A moment hierarchy for spins 3/2 on a triakis octahedron

All 14 sites have spin s = 3/2. H = Σ J Sᵢ·Sⱼ over 36 bonds:
J = 1 on the path 1–2–…–13, 1–4, 1–12, 2–4, 2–6, 2–7, 2–8, 2–12, 2–14, 3–6, 4–6, 4–10, 4–12, 4–13, 5–10, 6–8, 6–9, 6–10, 8–10, 8–11, 8–12, 8–14, 10–12, 10–13, 12–14
It has 2.7×10⁸ states and 48 site symmetries. Enclose its ground-state energy E₀.

Bounds are rounded outwards (lower ones down, upper ones up). Gaps and percentages come from the printed bounds.

Luttinger–Tisza. The matrix J has det(x − J) = x⁴(x + 2)⁶(x − 2)³(x − 6). Its lowest eigenvalue is −2 (6-fold), so J + μ ⪰ 0 for μ = 2. Then H + ½Σ μSᵢ² is a sum of squares, and E₀ ≥ −½Σ μ s(s+1) = −½(14×2×3.75) ≥ −52.500. With s² instead, unentangled states have ⟨H⟩ ≥ −31.500.

Or split H into solvable pieces and their symmetry images, and add up the minima. S(A) sums the spins on the sites A:
  0.5 S₂·S(1,3,7,14) ≥ −0.5×(3/2)×(6 + 1) = −5.25 [6 images]
  0.25 S(1,2,4,12)² ≥ 0 [8 images]
Pairs in several pieces get their full J: 2×0.5 = 1 on 1–2, 2–4 (and pairs equivalent by symmetry). Subtract the squares' s(s+1) terms, 8×3.75 = 30. So E₀ ≥ −6×5.25 − 30 = −61.5.

From above, couple spins of sizes a and b to c (a ⊗ b → c), step by step. In a coupled state Sᵢ acts as gᵢS(A) (projection theorem), with g = 1 at first. Joining A to B adds the energy K times the product S(A)·S(B), where K = Σ J gᵢgⱼ over the bonds between them:
  Align S(1,11,13,14) to 6: g = 1/4.
  Align S(2,10) to 3: g = 1/2.
  Align S(3,5,7,9) to 6: g = 1/4.
  Align S(4,8) to 3: g = 1/2.
  S(2,10) with S(4,8), 3 ⊗ 3 → 3: product (12 − 12 − 12)/2 = −6, K = 4×1×(1/2)×(1/2) = 1, energy −6; g scales by 1/2 and 1/2.
  S(1,11,13,14) with S₁₂, 6 ⊗ 3/2 → 9/2: product (24.75 − 42 − 3.75)/2 = −10.5, K = 4×1×(1/4) = 1, energy −10.5; g scales by (42 − 10.5)/24.75 = 14/11 and −3/11.
  S(3,5,7,9) with S₆, 6 ⊗ 3/2 → 9/2: product (24.75 − 42 − 3.75)/2 = −10.5, K = 4×1×(1/4) = 1, energy −10.5; g scales by (42 − 10.5)/24.75 = 14/11 and −3/11.
  S(1,11,12,13,14) with S(3,5,6,7,9), 9/2 ⊗ 9/2 → 9: product (90 − 24.75 − 24.75)/2 = 20.25, K = 0, energy 0; g scales by 1/2 and 1/2.
  S(1,3,5,6,7,9,11,12,13,14) with S(2,4,8,10), 9 ⊗ 3 → 6: product (42 − 90 − 12)/2 = −30, K = 16×1×(7/44)×(1/4) + 8×1×(−3/22)×(1/4) = 4/11, energy −120/11.
So E₀ ≤ −6 − 2×10.5 − 120/11 = −417/11, with S = 6.

Matrix-product states of spin 5 keeping 10, 30, 100 and 300 multiplets (24 s) certify E₀ ≤ −38.826, −40.142, −40.720 and −40.883. From below, minimize ⟨H⟩ over moments that obey ⟨O†O⟩ ≥ 0 for O in a growing span of operators, and two commutator conditions that any ground state meets. Quadratics are Sᵢ·Sⱼ, Sᵢ×Sⱼ and the symmetric traceless tensors SᵢᵃSⱼᵇ (also with i = j). Gaps are relative to the best trial energy, −40.883:
  the identity and the 14 spins, which is Luttinger–Tisza with the best μ (7 moments, <0.1 s): E₀ ≥ −52.500, gap 28%
  + quadratics on the 36 bonds (69 moments, 0.1 s): E₀ ≥ −43.703, gap 6.9%
  + quadratics on 87 pairs within distance 2 (145 moments, 0.2 s): E₀ ≥ −42.859, gap 4.8%
  + quadratics on all 91 pairs (145 moments, 0.2 s): E₀ ≥ −42.750, gap 4.6%
  + ⟨[H, Sᵢ·Sⱼ×Sₖ]⟩ = 0 (145 moments, 0.1 s): E₀ ≥ −42.698, gap 4.4%
  + ⟨[O†, [H, O]]⟩ ≥ 0 (145 moments, 0.7 s): E₀ ≥ −42.500, gap 4.0%
  + Sᵢ(Sⱼ·Sₖ) and Sᵢ·Sⱼ×Sₖ on connected sites (1394 moments, 8 s): E₀ ≥ −41.628, gap 1.8%
So −2.9735 ≤ E₀/14 ≤ −2.9202. Entanglement gains at least −31.5 + 40.883 = 9.383, and the enclosure's width, 0.745, is 7.9% of that.

The quadratics gain 9.75 in reaching −42.750. That bound falls to −44.598 (19% of the gain lost) without Sᵢ·Sⱼ, falls to −50.850 (83% of the gain lost) without Sᵢ×Sⱼ and barely changes without the tensors.

Uncertified mean ⟨Sᵢ·Sⱼ⟩ in the last relaxation (trial state in brackets):
  distance 1: −1.96 (−1.88) on 24 pairs like 1–2, 0.44 (0.35) on 12 pairs like 2–4
  distance 2: 1.64 (1.85) on 12 pairs like 1–3, 1.03 (1.49) on 12 pairs like 1–5, −0.34 (−0.73) on 24 pairs like 1–6, 0.12 (0.84) on 3 pairs like 2–10
  distance 3: 0.42 (1.15) on 4 pairs like 1–9
The pieces' gap of 50% arises as the trial state's unrounded correlations give 0.5 S₂·S(1,3,7,14) ≈ −3.8 against −5.25 and 0.25 S(1,2,4,12)² ≈ 1.5 against 0.

With ⟨H⟩ at most the trial energy, quadratics and commutators certify that in any ground state ⟨Sᵢ·Sⱼ⟩, averaged over the 12 pairs like 2–4, is in [−0.4, 1.2], which leaves its sign open. Likewise 0.6 ≤ S(S+1) ≤ 48.9, so the total spin is between 1 and 6.